Confining the equilibrium size of ¹A₁′ in two electrons on charges 3/2, 1/2, 1/2 and 1/2 (centred triangle)

Two electrons move in the continuum around fixed point charges: X(2), X(3) and X(4) form an equilateral triangle, at a distance R from X(1) at its centre. In atomic units Ĥ = h₁ + h₂ + 1/r₁₂ + C/R, with h = −∇²/2 − (3/2)/r_X(1) − (1/2)/r_X(2) − (1/2)/r_X(3) − (1/2)/r_X(4). Here C/R is the centres' exact repulsion, so C is 3·(3/4)/1 + 3·(1/4)/1.732 ≈ 2.683. The point group is D3h, with X(1) at (0, 0, 0)R, X(2) at (1.00, 0, 0)R, X(3) at (−0.50, 0.87, 0)R and X(4) at (−0.50, −0.87, 0)R. E(R) is the lowest level in ¹A₁′ (totally symmetric). Where is its minimum, with the shape held fixed?

Bounds are rounded outwards (lower ones down, upper ones up), C is rounded down in the bound for small R, and each chord's constant term comes from its rounded slope. Gaps and the percentage come from the printed numbers, and the gaps are rounded up.

At each size, h is replaced by certified lower bounds on its levels, and 1/r₁₂ by the smaller (Q r₁₂ Q)⁻¹ on a set Q of orbital pairs. That is Bazley's lower bound on E, and it also gives a ρ below the next level. A normalized ψ of K correlated Gaussians gives the upper bound λ, with residual r = (Ĥ − λ)ψ. For a shift c that makes Ĥ + c positive, (Ĥ − E)(Ĥ − ρ)/(Ĥ + c) ≥ 0. This weighted form of Temple's inequality puts E within the gap μ(ρ + c)/(ρ − λ) of λ, for a certified μ ≥ ⟨r|(Ĥ + c)⁻¹|r⟩, rounded up far enough to cover the rounding of λ. An uncertified scan with a small basis locates the well and guides the choice of sizes. At R = 2.08, where ρ = −0.930 and c = 5.911:

K | λ | weighted gap
8 | −1.5870 | 0.00864·4.981/0.6570 ≤ 0.0656
16 | −1.5904 | 0.00138·4.981/0.6604 ≤ 0.0105
32 | −1.59088 | 0.000163·4.981/0.66088 ≤ 0.00123
64 | −1.5909464 | 1.12×10⁻⁵·4.981/0.6609464 ≤ 0.0000845
128 | −1.59095018 | 9.57×10⁻⁷·4.981/0.66095018 ≤ 0.00000722

The well's lowest upper bound is U = −1.59095018, at R = 2.08. Other sizes, each with its own c, can do with fewer Gaussians where they lie well above that:

R | Bazley | ρ | K | λ | weighted gap | best lower bound L | seconds
0.7 | −0.8613 | 0.506 | 8 | −0.8144 | 0.00976·6.474/1.3204 ≤ 0.0479 | −0.8613 | 4.0
1.3 | −1.5409 | −0.571 | 16 | −1.50709 | 0.00143·5.366/0.93609 ≤ 0.00820 | −1.51529 | 5.6
1.68 | −1.6104 | −0.793 | 32 | −1.57763 | 0.000157·5.21/0.78463 ≤ 0.00105 | −1.57868 | 7.2
1.88 | −1.6219 | −0.869 | 64 | −1.5883186 | 1.11×10⁻⁵·5.104/0.7193186 ≤ 0.0000788 | −1.5883974 | 12
1.98 | −1.6242 | −0.900 | 128 | −1.59036165 | 8.36×10⁻⁷·5.145/0.69036165 ≤ 0.00000624 | −1.59036789 | 31
2.03 | −1.6248 | −0.915 | 128 | −1.59081102 | 8.81×10⁻⁷·5.164/0.67581102 ≤ 0.00000674 | −1.59081776 | 33
2.055 | −1.6254 | −0.922 | 128 | −1.59091649 | 9.14×10⁻⁷·5.173/0.66891649 ≤ 0.00000707 | −1.59092356 | 41
2.065 | −1.6254 | −0.925 | 128 | −1.59093825 | 1.01×10⁻⁶·4.976/0.66593825 ≤ 0.00000755 | −1.59094580 | 39
2.08 | −1.6254 | −0.930 | 128 | −1.59095018 | 9.57×10⁻⁷·4.981/0.66095018 ≤ 0.00000722 | −1.59095740 | 39
2.095 | −1.6253 | −0.933 | 128 | −1.59093809 | 1.15×10⁻⁶·5.187/0.65793809 ≤ 0.00000907 | −1.59094716 | 31
2.105 | −1.6254 | −0.936 | 128 | −1.59091740 | 1.01×10⁻⁶·4.99/0.65491740 ≤ 0.00000770 | −1.59092510 | 38
2.128 | −1.6254 | −0.942 | 128 | −1.59083279 | 9.49×10⁻⁷·4.998/0.64883279 ≤ 0.00000732 | −1.59084011 | 38
2.175 | −1.6252 | −0.953 | 128 | −1.59051281 | 6.62×10⁻⁷·5.014/0.63751281 ≤ 0.00000521 | −1.59051802 | 40
2.27 | −1.6246 | −0.976 | 64 | −1.5893531 | 1.19×10⁻⁵·5.043/0.6133531 ≤ 0.0000979 | −1.5894510 | 12
2.45 | −1.6219 | −1.012 | 64 | −1.585837 | 1.15×10⁻⁵·5.093/0.573837 ≤ 0.000103 | −1.585940 | 11
2.8 | −1.6139 | −1.069 | 32 | −1.57654 | 0.000138·4.973/0.50754 ≤ 0.00136 | −1.57790 | 5.5
3.5 | −1.5981 | −1.146 | 32 | −1.55742 | 0.000121·5.088/0.41142 ≤ 0.00150 | −1.55892 | 5.4
4.7 | −1.5760 | −1.209 | 32 | −1.53370 | 9.09×10⁻⁵·5.221/0.32470 ≤ 0.00147 | −1.53517 | 5.3
6.8 | −1.5578 | −1.240 | 32 | −1.512024 | 4.89×10⁻⁵·5.366/0.272024 ≤ 0.000965 | −1.512989 | 5.6
10 | −1.5295 | −1.244 | 16 | −1.4967 | 0.000517·5.488/0.2527 ≤ 0.0113 | −1.5080 | 4.6

Scaling lengths by R turns R²Ĥ into a kinetic energy plus R times a fixed potential, so R²E is concave and lies above its chords. Between sizes a and b, R²(E − U) is therefore at least its own chord less |U|(R − a)(b − R). Give each size with L > U the reach w = R√((L − U)/|U|), rounded down. By Cauchy–Schwarz, E stays above U between two sizes whose reaches add up to more than the step between them:

R | L − U | w | w + next w, against the step
0.7 | 0.72965018 | 0.474 | 0.757 > 0.6
1.3 | 0.07566018 | 0.283 | 0.43 > 0.38
1.68 | 0.01227018 | 0.147 | 0.2223 > 0.2
1.88 | 0.00255278 | 0.0753 | 0.1131 > 0.1
1.98 | 0.00058229 | 0.0378 | 0.0563 > 0.05
2.03 | 0.00013242 | 0.0185 | 0.0269 > 0.025
2.055 | 0.00002662 | 0.0084 | 0.01182 > 0.01
2.065 | 0.00000438 | 0.00342 | —
2.08 | −0.00000722 | no reach | —
2.095 | 0.00000302 | 0.00288 | 0.01123 > 0.01
2.105 | 0.00002508 | 0.00835 | 0.02605 > 0.023
2.128 | 0.00011007 | 0.0177 | 0.0535 > 0.047
2.175 | 0.00043216 | 0.0358 | 0.1054 > 0.095
2.27 | 0.00149918 | 0.0696 | 0.2066 > 0.18
2.45 | 0.00501018 | 0.137 | 0.39 > 0.35
2.8 | 0.01305018 | 0.253 | 0.749 > 0.7
3.5 | 0.03203018 | 0.496 | 1.376 > 1.2
4.7 | 0.05578018 | 0.88 | 2.38 > 2.1
6.8 | 0.07796118 | 1.5 | 3.78 > 3.2
10 | 0.08295018 | 2.28 | —

For small R, uniting the centres and dropping the electrons' repulsion (1s², charge 3) gives E ≥ −9 + 2.683/R, which is at least −0.06 up to R = 0.3. Its reach there is 0.294, and 0.768 > 0.4 joins it to R = 0.7. Over R ≤ 10, then, E is lowest between R = 2.065 and 2.095 (±0.72%), which proves a local minimum. The chords there, rounded down to R²E ≥ 6.84033939 − 6.59781610R and 6.92652379 − 6.63925091R, keep E above −1.5909729 and −1.5909732, so that minimum is in [−1.5909732, −1.59095018]. Reaching R = 10 from there costs at least 0.08295018. Bazley's bounds alone first exceed U at R = 1.3 and 4.7, going outwards.